16 bosons with Coulomb, linear and harmonic forces in 3D

In the 3D continuum (ħ = 1), 16 bosons have H = Σ pᵢ²/2 + Σ (−1/rᵢⱼ + rᵢⱼ + rᵢⱼ²), with 120 pairs. Bound the lowest energy E at zero total momentum.

Final and intermediate bounds are rounded outwards (lower ones down, upper ones up), with their coefficients rounded in the safe direction. Gaps come from the printed numbers.

1. Hall and Post's identity. At zero total momentum Σ pᵢ² = Σ (pᵢ − pⱼ)²/16, so H is 1/8 of a sum over pairs of h = −∇² − 8/r + 8r + 8r².

2. A Coulomb envelope. Positive powers of r are convex in 1/r, so they lie above their tangents, and −∇² − g/r ≥ −g²/(2ℓ + 2)² at angular momentum ℓ.
Touching at r = 0.2, h ≥ −∇² + 4.16 − 8.448/r ≥ 4.16 − 8.448²/4 ≥ −13.69.
So E ≥ 15(−13.69) ≥ −205.4.

3. Local energies. If φu > 0 and Q = r(h − ε)(φu)/φ ≥ 0, then h ≥ ε at that angular momentum, by Barta's inequality. The polynomial u is the series solution of Q = 0, cut off and rounded down.
ε = −12.25, φ = exp(−4.2r − 0.7r²): Q = −ru″ − (2 − 8.4r − 2.8r²)u′ + (0.4 − 1.19r − 3.76r² + 6.04r³)u.
Then u = 1 + 0.2r gives Q ≥ 0.57r − 3.44r² + 5.28r³ + 1.20r⁴ ≥ 0, as 3.44² ≤ 4·0.57·5.28.
ε = −12.12, φ = exp(−5r − 0.7r²): Q = −ru″ − (2 − 10r − 2.8r²)u′ + (2 − 8.68r − 6r² + 6.04r³)u.
Then u = 1 + r + 0.55r² gives Q ≥ 0.02r + 0.22r² − 1.66r³ + 2.74r⁴ + 3.32r⁵ ≥ r²(r − 0.22)²(4.20 + 3.32r), term by term.
The first polynomial gives E ≥ 15(−12.25) = −735/4 ≥ −183.8, and the last E ≥ 15(−12.12) = −181.8.

4. A trial state. With all 16 in exp(−r²/2), the relative motion has the oscillator energy 45/2, half of it kinetic, and Σ⟨1/rᵢⱼ⟩ = 120·√(2/π) ≥ 95.746, Σ⟨rᵢⱼ⟩ = 120·2√(2/π) ≤ 191.50 and Σ⟨rᵢⱼ²⟩ = 120·3 = 360.

5. The upper bound. Stretching that state by t gives ⟨H⟩ ≤ 45/(4t²) − 95.746/t + 191.5t + 360t². At t = 0.205, E ≤ −144.9.

Result: −181.8 ≤ E ≤ −144.9. Relative to the trial state's kinetic energy, (45/4)/0.205² ≈ 268, the gaps are 22.6% (Coulomb envelope), 14.5% (first polynomial) and 13.8% (last polynomial). The pair's numerical solution, which guided each ε, would give −180.3 (uncertified).

Second case. 16 bosons have H = Σ pᵢ²/2 + Σ (−2/rᵢⱼ + rᵢⱼ + rᵢⱼ²/4), with 120 pairs.

1. Hall and Post's identity. At zero total momentum Σ pᵢ² = Σ (pᵢ − pⱼ)²/16, so H is 1/8 of a sum over pairs of h = −∇² − 16/r + 8r + 2r².

2. A Coulomb envelope.
Touching at r = 0.1, h ≥ −∇² + 1.66 − 16.084/r ≥ 1.66 − 16.084²/4 ≥ −63.02.
So E ≥ 15(−63.02) = −945.3.

3. Local energies.
ε = −66, φ = exp(−8.4r − 0.35r²): Q = −ru″ − (2 − 16.8r − 1.4r²)u′ + (0.8 − 2.46r − 3.76r² + 1.51r³)u.
Then u = 1 + 0.4r gives Q ≥ 4.58r − 4.19r² + 0.006r³ + 0.604r⁴ ≥ r(r − 1.52)²(1.842 + 0.604r), term by term.
ε = −62.53, φ = exp(−8.4r − 0.35r²): Q = −ru″ − (2 − 16.8r − 1.4r²)u′ + (0.8 − 5.93r − 3.76r² + 1.51r³)u.
Then u = 1 + 0.4r + 0.18r² gives Q ≥ 0.03r + 0.62r² − 0.558r³ − 0.0728r⁴ + 0.271r⁵ ≥ r²(r − 0.93)²(0.431 + 0.271r), term by term.
The first polynomial gives E ≥ 15(−66) = −990, and the last E ≥ 15(−62.53) ≥ −938.0.

4. A trial state. As in the last case.

5. The upper bound. Stretching that state by t gives ⟨H⟩ ≤ 45/(4t²) − 191.49/t + 191.5t + 90t². At t = 0.116, E ≤ −791.2.

Result: −938.0 ≤ E ≤ −791.2. Relative to the trial state's kinetic energy, (45/4)/0.116² ≈ 836, the gaps are 18.4% (Coulomb envelope), 23.8% (first polynomial) and 17.6% (last polynomial). The pair's numerical solution would give −936.3 (uncertified).

Third case. 16 bosons have H = Σ pᵢ²/2 + Σ (1/rᵢⱼ + 2rᵢⱼ + rᵢⱼ²/2), with 120 pairs.

1. Hall and Post's identity. At zero total momentum Σ pᵢ² = Σ (pᵢ − pⱼ)²/16, so H is 1/8 of a sum over pairs of h = −∇² + 8/r + 16r + 4r².

2. A Coulomb envelope.
Touching at r = 0.71, h ≥ −∇² + 28.7692 − 2.928888/r ≥ 28.7692 − 2.928888²/4 ≥ 26.624.
So E ≥ 15·26.624 = 399.36.

3. Local energies.
ε = 29.4, φ = exp(−1.3r − 0.8r²): Q = −ru″ − (2 − 2.6r − 3.2r²)u′ + (10.6 − 26.29r + 11.84r² + 1.44r³)u.
Then u = 1 + 5.3r gives Q ≥ 43.67r − 110.6r² + 64.19r³ + 7.632r⁴ ≥ r(r − 0.759)²(75.77 + 7.632r), term by term.
ε = 30.1, φ = exp(−2.1r − 0.8r²): Q = −ru″ − (2 − 4.2r − 3.2r²)u′ + (12.2 − 29.71r + 9.28r² + 1.44r³)u.
Then u = 1 + 6.1r + 11.7r² gives Q ≥ 0.13r + 88.58r² − 214.7r³ + 117.3r⁴ + 16.84r⁵ ≥ r²(r − 0.784)²(143.7 + 16.84r), term by term.
ε = 30.5, φ = exp(−2.8r − 0.8r²): Q = −ru″ − (2 − 5.6r − 3.2r²)u′ + (13.6 − 33.54r + 7.04r² + 1.44r³)u.
Then u = 1 + 6.8r + 16.17r² + 16.81r³ gives Q ≥ 0.024r² + 121.48r³ − 278.81r⁴ + 141.62r⁵ + 24.206r⁶ ≥ r³(r − 0.815)²(181.0 + 24.206r), term by term.
ε = 30.65, φ = exp(−3.3r − 0.8r²): Q = −ru″ − (2 − 6.6r − 3.2r²)u′ + (14.6 − 36.74r + 5.44r² + 1.44r³)u.
Then u = 1 + 7.3r + 19.6r² + 25.4r³ + 16.0r⁴ gives Q ≥ 0.42r + 0.678r² + 0.248r³ + 83.78r⁴ − 216.7r⁵ + 123.6r⁶ + 23.04r⁷ ≥ r⁴(r − 0.73)²(157 + 23.04r), term by term.
The first polynomial gives E ≥ 15·29.4 = 441, and the last E ≥ 15·30.65 = 459.75.

4. A trial state. With all 16 in exp(−r²/2), the relative motion has the oscillator energy 45/2, half of it kinetic, and Σ⟨1/rᵢⱼ⟩ = 120·√(2/π) ≤ 95.747, Σ⟨rᵢⱼ⟩ = 120·2√(2/π) ≤ 191.50 and Σ⟨rᵢⱼ²⟩ = 120·3 = 360.

5. The upper bound. Stretching that state by t gives ⟨H⟩ ≤ 45/(4t²) + 95.747/t + 383t + 180t². At t = 0.5, E ≤ 473.00.

Result: 459.75 ≤ E ≤ 473.00. Relative to the trial state's kinetic energy, (45/4)/0.5² = 45.0, the gaps are 164% (Coulomb envelope), 71.1% (first polynomial) and 29.4% (last polynomial). The pair's numerical solution would give 463.57 (uncertified).